Laser alignment of vinyl formate at 100 GW/cm²

Treat vinyl formate (SMILES C=COC=O), with the dihedrals O–C–O–C near 0° and C–C–O–C near 180°, as a rigid rotor with polarizabilities 10.36, 6.32 and 4.54 Å³ along its principal axes of inertia a, b and c (B3LYP/def2-SVPD), in a linearly polarized, nonresonant laser. With no angular momentum about the polarization, a state is a function of the polarization's direction n = (x, y, z) in that frame. In GHz, with L = −i n×∇ on the unit sphere, rounded rotational constants, a coupling of 0.3163 per Å³·GW/cm² and an isotropic shift dropped,

H = 20.9 L_x² + 3.14 L_y² + 2.73 L_z² − 184x² − 56y².

Ignoring nuclear spin, bound the ground level E, the distance δ to the lowest level that is odd under n → −n, and the alignment ⟨x²⟩. All claims are about this model, not about experiment.

Bounds, including derived ones, are rounded outwards (lower ones down, upper ones up). Percentages come from the printed numbers.

Write X = x², Y = y² and Z = z², so that X + Y + Z = 1. Since ‖(iL_x − w·yz)ψ‖² ≥ 0, L_x² ≥ w(Z − Y) − w²YZ for any real w, and cyclically for the other axes. The choices w = (−0.47, 6.95, −6.47) give

20.9 L_x² ≥ −9.823(Z − Y) − 4.61681YZ,
3.14 L_y² ≥ 21.823(X − Z) − 151.66985ZX,
2.73 L_z² ≥ −17.6631(Y − X) − 114.280257XY,

so H ≥ U ≈ −144.514X − 63.84Y − 31.646Z − 4.617YZ − 151.67ZX − 114.28XY. A quadratic on a triangle is lowest at a corner, or at a stationary point of an edge or of the inside. The corners give −144.514, −63.840 and −31.646, and the stationary points −146.996 at (0.872, 0, 0.128), −146.985 at (0.853, 0.147, 0) and −147.000 at (0.865, 0.052, 0.083). Hence E ≥ −147.01, where the potential alone gives −184.

The table shows what each square is worth, with the other w's optimized again. If the w's add to zero, U is the local energy of the exponential of a quadratic form, as in Barta's method. Slack is the distance to the best upper bound below, −144.29987954, relative to the zero-point energy 39.7.

choice | bound | slack
all three free | −147.01 | 6.8%
sum zero: (−0.47, 7, −6.53) | −147.02 | 6.9%
without 20.9 L_x² | −147.09 | 7.0%
without 3.14 L_y² | −161.2 | 43%
without 2.73 L_z² | −157.3 | 33%

Here the third free parameter gains almost nothing over Barta's form.

From above, |x|⁶ has ⟨x²⟩ = 13/15 and energy 5.87·36/11 − 184·13/15 − 56/15, so E ≤ −143.98, too high by 0.81% of the zero-point energy. To converge, keep the spherical harmonics of one parity up to degree J (Ritz's upper bound), and among the rest replace the potential by −184. That lowers H and leaves only degree J + 2 coupled, while higher degrees lie above 2.73(J + 4)(J + 5) − 184.

J (even, odd) | E | odd level | δ | time
0, 1 | [−187, −80] | [−177, −115] | [−97, 72] | 10 ms
2, 3 | [−163, −132] | [−150.1, −140.3] | [−19, 23] | 10 ms
4, 5 | [−145.5, −143.1] | [−144.47, −144.03] | [−1.4, 1.5] | 10 ms
6, 7 | [−144.323, −144.251] | [−144.3003, −144.2905] | [−0.050, 0.033] | 20 ms
8, 9 | [−144.3002, −144.2990] | [−144.29776, −144.29764] | [0.0012, 0.0026] | 20 ms
10, 11 | [−144.2998811, −144.2998716] | [−144.29773722, −144.29773652] | [0.002134, 0.002145] | 30 ms
12, 13 | [−144.29987956, −144.29987950] | [−144.29773712, −144.29773711] | [0.00214238, 0.00214245] | 50 ms
14, 15 | [−144.29987955, −144.29987954] | [−144.29773712, −144.29773711] | [0.00214242, 0.00214244] | 80 ms

This passes the three squares at J = 4. Without the laser δ would be 5.87, so it is now 0.00036 of that. E is concave in the coefficient 184 of −x², with slope −⟨x²⟩. It is at least −142.5774 at 182 and −146.0243 at 186, and at most −144.2998 midway. So (−142.5774 + 144.2998)/2 ≤ ⟨x²⟩ ≤ (−144.2998 + 146.0243)/2, and the a axis of vinyl formate has 0.8612 ≤ ⟨x²⟩ ≤ 0.8623. The last Ritz state has means (0.862, 0.071, 0.067) for (X, Y, Z), uncertified.

Gaps and ratios use the printed bounds unless stated. Intermediate decimals and uncertified values are each rounded from full precision.